Partition function of an Ising spin glass on a Möbius ladder of 5 rungs

Spins σ = ±1 on sites a to j have H = −ΣJσσ′ over 15 bonds.
J = 1: ab, ch
J = −1: af, aj, bg, de, ef, ej
J = 3: bc, cd, fg
J = −3: di, gh, hi, ij
Bound ln Z at kT = 3.

Bounds are rounded outwards (lower ones down, upper ones up), and the gaps between them come from the printed numbers.

As a trial state, keep only the tree af, bc, cd, di, ej, fg, gh, hi, ij. Correlations multiply along it, with t₁ = tanh(1/3) = 0.3215 and t₃ = tanh(1) = 0.7616, so the other bonds' J⟨σσ⟩ are: ab via fghidc, t₁t₃⁶; aj via fghi, −t₁t₃⁴; bg via cdih, t₃⁵; ch via di, t₃³; de via ij, t₁t₃²; ef via jihg, −t₁t₃⁴. Gibbs–Bogoliubov adds (t₁t₃² + t₃³ − 2t₁t₃⁴ + t₃⁵ + t₁t₃⁶)/T to 10 ln 2 + 2 ln cosh(1/3) + 7 ln cosh(1), so ln Z ≥ 10.320. Retuning the tree's correlations gives 10.419, with di moving most, to −0.92.

If a random tree contains each bond with probability ρ, then H is the mean of tree models with couplings J/ρ, and convexity bounds ln Z from above. With the two trees
ab, aj, bg, cd, de, di, fg, gh, ij
af, bc, ch, di, ef, ej, fg, gh, hi
equally likely, ln Z ≤ 10 ln 2 + 4 ln cosh(2/3) + 2 ln cosh(2) + 3 ln cosh(1) ≤ 11.713. Weighting all spanning trees by Π|J| makes ρ = |J| times the effective resistance: it runs from about 0.36 on ch to about 0.78 on fg. The unrounded values give 11.546.

Any n sites can hold Σρ ≤ n − 1, and within that limit the best ρ evens out |J|/ρ. Taking the densest part each time, and then contracting it, gives the bonds among b, c, d, g, h, i, with Σ|J| = 17 for five tree bonds; then the rest, with Σ|J| = 12 for four tree bonds. So ln Z ≤ 10 ln 2 + 5 ln cosh(17/15) + 4 ln cosh(1) ≤ 11.361, whatever the signs.

Splitting Z by the relative signs of some spins merges them into one, which feels the sum of their fields. Each line bounds one branch's ln Z with its own best ρ, after any constant ΣJσσ′/T among the merged spins.
d = j: field −a + 3c − 2e − 6i; 9 ln 2 + ln cosh(2) + 4 ln cosh(7/6) + 3 ln cosh(1) ≤ 11.129
d = −j: field a + 3c; 9 ln 2 + 5 ln cosh(1) + 2 ln cosh(5/6) + ln cosh(1/3) ≤ 9.089
d = j = b: field 6c − 2e − g − 6i; 8 ln 2 + 2 ln cosh(2) + 2 ln cosh(4/3) + 2 ln cosh(1) + ln cosh(1/3) ≤ 10.5321
d = j = −b: field −2a − 2e + g − 6i; 8 ln 2 + ln cosh(2) + 2 ln cosh(7/6) + 3 ln cosh(1) + ln cosh(1/3) ≤ 9.3583
d = −j = b: field 2a + 6c − g; 8 ln 2 + ln cosh(2) + 3 ln cosh(1) + 2 ln cosh(5/6) + ln cosh(1/3) ≤ 8.8525
d = −j = −b: field g; 8 ln 2 + 3 ln cosh(1) + 4 ln cosh(1/3) ≤ 7.0648
d = j = b = h: field 7c − 2e − 4g − 9i; 7 ln 2 + ln cosh(3) + ln cosh(7/3) + ln cosh(4/3) + 2 ln cosh(1) + ln cosh(1/3) ≤ 10.4404
d = j = b = −h: field 5c − 2e + 2g − 3i; 7 ln 2 + ln cosh(5/3) + 2 ln cosh(1) + 2 ln cosh(5/6) + ln cosh(1/3) ≤ 7.4092
d = j = −b = h: field −2a + c − 2e − 2g − 9i; 7 ln 2 + ln cosh(3) + ln cosh(1) + 3 ln cosh(8/9) + ln cosh(1/3) ≤ 8.7055
d = j = −b = −h: field −2a − c − 2e + 4g − 3i; 7 ln 2 + ln cosh(4/3) + 4 ln cosh(1) + ln cosh(1/3) ≤ 7.3491
d = −j = b = h: field 2a + 7c − 4g − 3i; 7 ln 2 + ln cosh(7/3) + ln cosh(4/3) + 3 ln cosh(1) + ln cosh(1/3) ≤ 8.5649
d = −j = b = −h: field 2a + 5c + 2g + 3i; 7 ln 2 + ln cosh(5/3) + 2 ln cosh(1) + 2 ln cosh(5/6) + ln cosh(1/3) ≤ 7.4092
d = −j = −b = h: field c − 2g − 3i; 7 ln 2 + 2 ln cosh(1) + ln cosh(2/3) + 3 ln cosh(1/3) ≤ 6.0908
d = −j = −b = −h: field −c + 4g + 3i; 7 ln 2 + ln cosh(4/3) + 2 ln cosh(1) + 3 ln cosh(1/3) ≤ 6.5907
The table sums Z over these branches and those of further splits, giving each its own retuned tree for the lower bound. The spins are picked greedily for the upper bound, in an untimed search. Gaps are relative to ln Z − 10 ln 2, which by enumeration is 3.651.
spins merged | ln Z ≥ | ln Z ≤ | gap | time
dj | 10.479 | 11.252 | 21% | 0.09 s
djb | 10.528 | 10.956 | 12% | 0.1 s
djbh | 10.548 | 10.850 | 8.3% | 0.2 s
djbhf | 10.581 | 10.582 | 0.027% | 0.05 s

Of five rings of 4 bonds, none is frustrated. Enumeration gives the levels −25 (×2), −23 (×4), −21 (×6), −19 (×6), … and ln Z = 10.582. Bethe's choice ρ = 1 gives 10.404, which the bounds already show to be too low. At other temperatures, without branching, ln Z is bounded as follows.
T | tree ≥ | exact | reweighted ≤
12 | 7.15 | 7.18 | 7.26
6 | 7.82 | 7.91 | 8.18
3/2 | 17.91 | 17.97 | 20.16
3/4 | 34.16 | 34.17 | 39.37